A trapped particle with a non-parabolic dispersion

(a) A particle in two dimensions has the energy K + r², with ħ = 1 and K = p⁴ − p/4, where p is the size of its momentum. Enclose its lowest level, written E₀.
(b) Enclose its lowest level with angular momentum ℓ = 1, written E₀. The rest is as in (a).

Bounds are rounded outwards (lower ones down, upper ones up). Gaps and percentages come from the rounded numbers as printed.

(a) In momentum space the trap acts as the kinetic energy and K as the potential. Renaming p as r gives H = −∇² + V. Here V = r⁴ − r/4. The ground state has no node, so work among radial states. Here ∇²ψ = ψ″ + ψ′/r, with weight r.

For real W(r), integrating ‖ψ′ + Wψ‖² by parts gives H = A†A + U, with A = d/dr + W and U = V + div W − W², where div W = W′ + W/r (it is enough to treat ψ that vanish near r = 0). As A†A ≥ 0, E₀ ≥ inf U, and a number lies under U if the difference can be written with no negative term.

With W = ar, U = r⁴ − a²r² − r/4 + 2a, and inf U is largest near a = 1.22. For W = 4r/3,
  div W = 8/3 and W² = 16r²/9
  U = r⁴ − 16r²/9 − r/4 + 8/3
  U − 13/8 = r⁴ − 16r²/9 − r/4 + 25/24 = (r − 1)²(r² + 2r + 13/24) + (49/72)(r − 6/7)² ≥ 0
so E₀ ≥ 13/8 = 1.625.

With W = br² + ar, U = (1 − b²)r⁴ − 2abr³ − a²r² + (3b − 1/4)r + 2a, and inf U is largest near a = 0.996 and b = 0.406. For W = 3r²/8 + r,
  div W = 9r/8 + 2 and W² = 9r⁴/64 + 3r³/4 + r²
  U = 55r⁴/64 − 3r³/4 − r² + 7r/8 + 2
  U − 63/32 = 55r⁴/64 − 3r³/4 − r² + 7r/8 + 1/32 = (r − 1)²(55r²/64 + 31r/32 + 1/64) + (1/16)(r − 1/2)² ≥ 0
so E₀ ≥ 63/32 > 1.968.

With W = kr² + br + a, U = (1 − k²)r⁴ − 2bkr³ − (2ak + b²)r² + (−2ab + 3k − 1/4)r + 2b − a² + a/r, and inf U is largest near a = 0.0939, b = 0.702 and k = 0.643. For W = 5r²/8 + 11r/16 + 7/64,
  div W = 15r/8 + 11/8 + 7/(64r) and W² = 25r⁴/64 + 55r³/64 + 39r²/64 + 77r/512 + 49/4096
  U = 39r⁴/64 − 55r³/64 − 39r²/64 + 755r/512 + 5583/4096 + 7/(64r)
  r(U − 52/25) = 39r⁵/64 − 55r⁴/64 − 39r³/64 + 755r²/512 − 73417r/102400 + 7/64 = (r − 1)²[(r − 1/3)²(39r/64 + 467/768) + (121/768)(r − 17/33)²] + 3r²/512 + 183r/102400 ≥ 0
so E₀ ≥ 52/25 = 2.08.

Upper bound. The mean energy of any trial state is at least E₀. The state ψ = e^(−a²r²/2) has ⟨rⁿ⁺²⟩/⟨rⁿ⟩ = (n + 2)/(2a²) and ⟨r⟩ = √π/(2a), and kinetic energy a². So ⟨H⟩ = a² + 2/a⁴ − √π/(8a), which has a minimum near a = 1.25, and a = 5/4 gives E₀ ≤ 25/16 + 512/625 − √π/10 < 2.205.

So 2.080 ≤ E₀ ≤ 2.205, a gap of 5.6% of the zero-point energy (2.24). Numerically (uncertified) E₀ ≈ 2.1628. On the same scale the lower bounds 1.625, 1.968 and 2.080 miss it by 24%, 8.7% and 3.7%, and the upper by 1.9%.

(b) Here V = r⁴ − r/4. Writing ψ = re^(iθ)f(r) makes f a radial function in 4 dimensions, with ∇²f = f″ + 3f′/r and weight r³.

For real W(r), integrating ‖f′ + Wf‖² by parts gives H = A†A + U, with A = d/dr + W and U = V + div W − W², where div W = W′ + 3W/r (it is enough to treat f that vanish near r = 0).

With W = ar, U = r⁴ − a²r² − r/4 + 4a, and inf U is largest near a = 1.56. For W = 3r/2,
  div W = 6 and W² = 9r²/4
  U = r⁴ − 9r²/4 − r/4 + 6
  U − 89/20 = r⁴ − 9r²/4 − r/4 + 31/20 = (r² − 7/6)² + (1/12)(r − 3/2)² + 1/720 ≥ 0
so E₀ ≥ 89/20 = 4.45.

With W = br² + a, U = (1 − b²)r⁴ − 2abr² + (5b − 1/4)r − a² + 3a/r, and inf U is largest near a = 0.667 and b = 0.984. For W = 39r²/40 + 27/40,
  div W = 39r/8 + 81/(40r) and W² = 1521r⁴/1600 + 1053r²/800 + 729/1600
  U = 79r⁴/1600 − 1053r²/800 + 37r/8 − 729/1600 + 81/(40r)
  r(U − 49/10) = 79r⁵/1600 − 1053r³/800 + 37r²/8 − 8569r/1600 + 81/40 = (r − 1)²[(79/1600)r(r − 2)² + (237/800)(r − 5/2)² + 37r/320 + 1/640] + (539/1600)(r − 5/7)² ≥ 0
so E₀ ≥ 49/10 = 4.9.

With W = kr² + br + a, U = (1 − k²)r⁴ − 2bkr³ − (2ak + b²)r² + (−2ab + 5k − 1/4)r + 4b − a² + 3a/r, and inf U is largest near a = 0.213, b = 0.645 and k = 0.746. For W = 11r²/15 + 2r/3 + 1/5,
  div W = 11r/3 + 8/3 + 3/(5r) and W² = 121r⁴/225 + 44r³/45 + 166r²/225 + 4r/15 + 1/25
  U = 104r⁴/225 − 44r³/45 − 166r²/225 + 63r/20 + 197/75 + 3/(5r)
  r(U − 1019/200) = 104r⁵/225 − 44r⁴/45 − 166r³/225 + 63r²/20 − 1481r/600 + 3/5 = (r − 5/8)²[(104/225)r(r − 3/2)² + (74/75)(r − 1475/1184)² + 587/284160] + 91r/38400 + 1/960 ≥ 0
so E₀ ≥ 1019/200 = 5.095.

Upper bound. The state f = e^(−a²r²/2) has ⟨rⁿ⁺²⟩/⟨rⁿ⟩ = (n + 4)/(2a²) and ⟨r⟩ = 3√π/(4a), and kinetic energy 2a². So ⟨H⟩ = 2a² + 6/a⁴ − 3√π/(16a), which has a minimum near a = 1.34, and a = 4/3 gives E₀ ≤ 32/9 + 243/128 − 9√π/64 < 5.205.

So 5.095 ≤ E₀ ≤ 5.205, a gap of 2.1% of the height above the bottom of the well (5.22). Numerically (uncertified) E₀ ≈ 5.1420. On the same scale the lower bounds 4.450, 4.900 and 5.095 miss it by 13%, 4.6% and 0.90%, and the upper by 1.2%.